Moment hierarchy for the spin-1/2 anisotropic XY model on the bond-decorated NbO net, η = 0.25

Spins 1/2 with Pauli matrices X, Y, Z sit on the infinite NbO net with an extra site on every bond. Its 3D cell has nine sites (A1 to A3, B1 to B6), and B6(0,0,1) is B6 shifted by (0,0,1) cells. Each cell's twelve bonds are equivalent, with J = 1: A1–B1, A1–B2, A1–B3, A1–B6(0,0,1), A2–B1, A2–B3(1,1,0), A2–B4, A2–B5(0,1,1), A3–B2(1,0,0), A3–B4, A3–B5, A3–B6.
H = Σ J (XᵢXⱼ + η YᵢYⱼ) counts each bond once, with η = 0.25. Bound the ground-state energy per site, e.

Bounds and proved ranges are rounded outwards (lower ends down, upper ends up). Gaps and percentages come from the printed numbers.

Let x be the mean of ⟨XX⟩ over the bonds and y that of ⟨YY⟩ over the bonds. Then e = (4/3)x + (1/3)y. Squares give a first bound. Products are symmetrized, so that anticommuting strings cancel, and a string outside H is bounded by ±1.
Call A1 site 0 and B1, B2, B3, B6(0,0,1) sites 1 to 4, with T₁ = X₀X₁+X₀X₂+X₀X₃+X₀X₄ and T₂ = Y₀Y₁+Y₀Y₂+Y₀Y₃+Y₀Y₄. For V = 4.4 + T₁ + 0.3 T₂,
  0 ≤ V² = 19.36 + 8.8 T₁ + 2.64 T₂ + T₁² + 0.6 T₁T₂ + 0.09 T₂².
On average T₁ = 4x, T₂ = 4y, T₁² ≤ 16, T₁T₂ ≤ 4 and T₂² ≤ 16, so 35.2 x + 10.56 y ≥ −39.2.
Multiplying by 0.03157 gives e ≥ −1.23755 + R, with the remainder R = 0.22207 x − 0.00005 y (rounded away from zero). Since x ≥ −1 and y ≤ 1, R ≥ −0.22212. So e ≥ −1.4597.

Any state bounds e from above. These repeat a unit along the given cell vectors, perhaps with commuting or disjoint gates on top, so that interval arithmetic can evaluate them on the infinite lattice.
optimized unit | repeated by | e ≤
nine unentangled spins | (1,0,0) (0,1,0) (0,0,1) | −1.3333
nine spins with 12 commuting gates exp(−iθSᶻSᶻ), one a bond, in local axes | (1,0,0) (0,1,0) (0,0,1) | −1.3437
one 16-site and one 11-site cluster | (1,1,2) (1,0,0) (0,1,−1) | −1.3405
one 16-site and one 11-site cluster joined by four 4-site and one 3-site gate | (1,1,2) (1,0,0) (0,1,−1) | −1.3437

The matrix ⟨P†Q⟩ over any list of operators is positive semidefinite in every state. A ground state averaged over symmetries keeps its energy, so entries can be equated under translations and 48 point operations, and many vanish or coincide by spin symmetries and time reversal. Optimizing over the remaining entries, or moments, is a semidefinite program, whose dual certificate is verified in interval arithmetic. Lists are centred on A1 and B1, with 1 included, and reach is the sum of an operator's sites' distances from the centre, in bonds. For example, with A1, B1, B2, B3 as sites 0 to 3, the matrix's real part includes
P \ Q | X₀ | X₁ | X₂ | iZ₀Y₂ | iZ₀Y₃
X₀ | 1 | x | x | y | y
X₁ | x | 1 | ⟨X₁X₂⟩ | 0 | 0
X₂ | x | ⟨X₁X₂⟩ | 1 | −⟨Z₀Z₂⟩ | 0
iZ₀Y₂ | y | 0 | −⟨Z₀Z₂⟩ | 1 | ⟨Y₂Y₃⟩
iZ₀Y₃ | y | 0 | 0 | ⟨Y₂Y₃⟩ | 1

rung | operators added (how many at each centre) | moments | e ≥ | relative gap to −1.3437 | uncertified x, y | seconds
1 | X, Y, Z to reach 1 (15+9); H's own bond strings to reach 1 (8+4) | 12 | −1.3744 | 2.3% | −0.97, −0.24 | <0.1
2 | X, Y, Z to reach 4 (99+99); H's own bond strings to reach 5 (40+28) | 229 | −1.3744 | 2.3% | −0.97, −0.24 | 0.1
3 | other Pauli strings on bonds to reach 5 (140+98) | 543 | −1.3450 | 0.097% | −0.99, −0.07 | 0.3
4 | products of spins two steps apart to reach 2 (90+63) | 1005 | −1.3442 | 0.037% | −0.99, −0.07 | 0.8
5 | three-spin products to reach 2 (162+27) | 1317 | −1.3439 | 0.015% | −0.99, −0.06 | 2
6 | H's own bond strings to reach 9 (136+100); other Pauli strings on bonds to reach 7 (224+224); products of spins two steps apart to reach 4 (198+171); three-spin products to reach 3 (270+189) | 4039 | −1.3439 | 0.015% | −0.99, −0.06 | 26
Three-spin products live on connected triples.

Starting from rung 5's −1.3439, each group of operators is either dropped or extended by one shell, and the extensions' gains were used to choose rung 6:
operators | e ≥ if dropped | next reach (how many) | moments | e ≥ if extended
X, Y, Z | −1.3439 | 5 (207+153) | 1914 | −1.3439
H's own bond strings | −1.3439 | 7 (64+64) | 1565 | −1.3439
other Pauli strings on bonds | −1.3440 | 7 (224+224) | 1947 | −1.3439
products of spins two steps apart | −1.3439 | 4 (198+171) | 2133 | −1.3439
three-spin products | −1.3442 | 3 (270+189) | 1611 | −1.3439

Rung 5 raises the −1.4597 worked out above to −1.3439, with a separate certificate that isn't printed. So −1.3439 ≤ e ≤ −1.3437. Diagonalizing 9 sites with periods (1,0,0) (0,1,0) (0,0,1) gives an uncertified −1.3438. Minimizing and maximizing a mean under rung 5 and e ≤ −1.3437 bounds it too.
symmetry-averaged mean | rung 6, uncertified | best trial state | proved range
x | −0.992 | −0.992 | −0.994 to −0.989
y | −0.063 | −0.063 | −0.072 to −0.055
XX on A1–A2 (2 steps) | 0.984 | not run | 0.979 to 0.988
XX on A1–B4 (3 steps) | −0.988 | not run | −0.991 to −0.984
XX on A1–B6(−1,0,0) (3 steps) | −0.988 | not run | −0.991 to −0.984
XX on A1–A3 (4 steps) | 0.984 | not run | 0.979 to 0.989
XX on A1–A1(1,1,0) (4 steps) | 0.984 | not run | not run

At other values of η, rung 5 and a state with commuting gates, its repeating unit and angles chosen afresh for each row, give these bounds, beside the rung's uncertified means:
η | e ≥ | e ≤ | relative gap | x | y | XX on A1–A2
−0.35 | −1.3542 | −1.3536 | 0.044% | −0.98 | 0.09 | 0.97
−0.15 | −1.3372 | −1.3370 | 0.015% | −1.00 | 0.04 | 0.99
0.05 | −1.3338 | −1.3337 | 0.0075% | −1.00 | −0.01 | 1.00
0.45 | −1.3682 | −1.3668 | 0.10% | −0.97 | −0.12 | 0.95
0.65 | −1.4084 | −1.4028 | 0.40% | −0.94 | −0.18 | 0.88
1.05 | −1.5892 | −1.5542 | 2.3% | −0.40 | −0.75 | 0.22